Flux 0 or π in the Hubbard model on a chain with triangles and five sites per cell

Spin-½ electrons move on an infinite one-dimensional lattice with sites A, B, C, D and E in each cell. Each cell's bonds, with the far end's cell offset in brackets, are of four types:
  α: A–C, C–A(1)
  β: B–E, D–E
  γ: C–E
  δ: C–C(1)
Coordination numbers are 2 for A, 1 for B and D, 5 for C, and 3 for E.

  H = −Σ_bonds t T_ij + Σ_sites U d_i,

with T_ij = Σ_σ (c†_iσ c_jσ + h.c.), n_i = n_i↑ + n_i↓ and d_i = n_i↑ n_i↓. Here t = 1 and U = 4. In a second model t has the opposite sign on C–C(1), in every cell. Which has the lower ground-state energy per site e, at n = 4/5, 1, 6/5, 8/5 and 9/5 electrons per site?

Bounds are rounded outwards (lower ones down, upper ones up). Gaps come from the printed numbers.

Only the product of signs around a ring matters. The mean diagonal element of the k-th power of the matrix −t_ij sums closed walks of k steps. For k = 2 to 5 it is 2.4, −1.2, 13.6 and −18 in the first model, and 2.4, 1.2, 13.6 and 18 in the second, so rings of three sites tell them apart.

Lower bounds come from Anderson's argument. In a symmetry-averaged state equivalent terms have equal means, so one cell of H − μ Σ n_i has the same mean as any cluster operator h with the same total coefficient for each type of term. That mean is at least the lowest level of h over all particle numbers, or the sum of these if several clusters share h. The equivalent sites are B ~ D. In the second model the symmetries may change signs of c, so within a type a hopping on a reversed bond counts with a minus sign. The coefficients are optimized on the sites C0 E0 A1 C1 (I) and B0 C0 D0 E0 (II), and then on C0 A1 B1 C1 D1 E1 A2 C2, there with T_ij and S_i·S_j allowed on further pairs (S_i the spin at i), in 3 s a point. Sites are named by position, so B1 is site B of cell 1. Upper bounds are from matrix-product states of bond dimension up to 56. The gap between the two is given relative to the energy that the upper bound gains over uncorrelated sites, filled at random so as to minimize just the on-site terms.

For the first model at n = 6/5, with sites numbered from 1 as listed, the coefficients on four sites, at μ = 3.4, round to
  h on I = −1.04 T_13 − 0.96 T_34 − 0.27 T_12 − T_14 + 4 d_3 + 2.15 d_1 + 1.55 d_4 + 0.1 d_2 − 3.4 n_3 − 1.8 n_1 − 1.42 n_4 − 0.01 n_2.
  h on II = −2(T_14 + T_34)/2 − 0.73 T_24 + 8(d_1 + d_3)/2 + 0.3 d_2 + 3.9 d_4 − 6.8(n_1 + n_3)/2 − 0.18 n_2 − 3.39 n_4.
With 0, 1, 2, … electrons the lowest levels are about 0.00, −4.48, −7.95, −8.57, −8.658, −8.652, −8.23, −7.01, −5.46 on I; 0.00, −4.87, −8.90, −11.59, −12.138, −12.136, −11.99, −10.65, −8.54 on II. The proved minima give e ≥ [−8.6578 − 12.1378 + 3.4 × 6]/5 ≥ −0.080. A separate certificate, not shown, has less rounded coefficients, and its own minima over all particle numbers give −0.078.

For the second, the coefficients on four sites, at μ = 3.3, round to
  h on I = −1.45 T_13 − 0.55 T_34 − 0.66 T_12 + T_14 + 4 d_3 + 3.06 d_1 + 0.87 d_4 − 0.01 d_2 − 3.3 n_3 − 2.81 n_1 − 0.45 n_4 − 0.08 n_2.
  h on II = −2(T_14 + T_34)/2 − 0.34 T_24 + 8(d_1 + d_3)/2 + 0.07 d_2 + 4.01 d_4 − 6.6(n_1 + n_3)/2 − 0.04 n_2 − 3.22 n_4.
The levels are about 0.00, −4.58, −7.98, −9.18, −9.781, −9.781, −9.779, −7.93, −5.36 on I; 0.00, −4.69, −8.56, −11.09, −11.220, −11.222, −11.17, −9.83, −7.64 on II. The proved minima give e ≥ [−9.7809 − 11.2223 + 3.3 × 6]/5 ≥ −0.241.

The table's other lower bounds, including all those on 8 sites, come from separate certificates that are not shown. Unless stated otherwise, what follows uses the better lower bound in each row.
n | model | lower bound, 4 sites | lower bound, 8 sites | upper bound | uncorrelated sites | gap
4/5 | first | −1.041 | −0.851 | −0.814 | 0 | 4.5%
4/5 | second | −0.878 | −0.801 | −0.772 | 0 | 3.8%
1 | first | −0.707 | −0.621 | −0.586 | 0 | 6.0%
1 | second | −0.707 | −0.621 | −0.586 | 0 | 6.0%
6/5 | first | −0.078 | −0.001 | 0.028 | 0.800 | 3.8%
6/5 | second | −0.241 | −0.051 | −0.015 | 0.800 | 4.4%
8/5 | first | 1.629 | 1.683 | 1.693 | 2.400 | 1.4%
8/5 | second | 1.396 | 1.571 | 1.613 | 2.400 | 5.3%
9/5 | first | 2.734 | 2.746 | 2.774 | 3.200 | 6.6%
9/5 | second | 2.571 | 2.610 | 2.673 | 3.200 | 12%

The second energy minus the first lies, at
  n = 4/5: between −0.801 + 0.814 = 0.013 and −0.772 + 0.851 = 0.079, so the first model is lower.
  n = 1: between −0.621 + 0.586 = −0.035 and −0.586 + 0.621 = 0.035, so these bounds do not decide. The energies are in fact equal: up to signs of c the second model reverses every t, and so does particle–hole conjugation.
  n = 6/5: between −0.051 − 0.028 = −0.079 and −0.015 + 0.001 = −0.014, so the second model is lower.
  n = 8/5: between 1.571 − 1.693 = −0.122 and 1.613 − 1.683 = −0.07, so the second model is lower.
  n = 9/5: between 2.610 − 2.774 = −0.164 and 2.673 − 2.746 = −0.073, so the second model is lower.
The 4-site bounds already decide n = 8/5 and 9/5. By continuity the two energies cross between n = 4/5 and 6/5.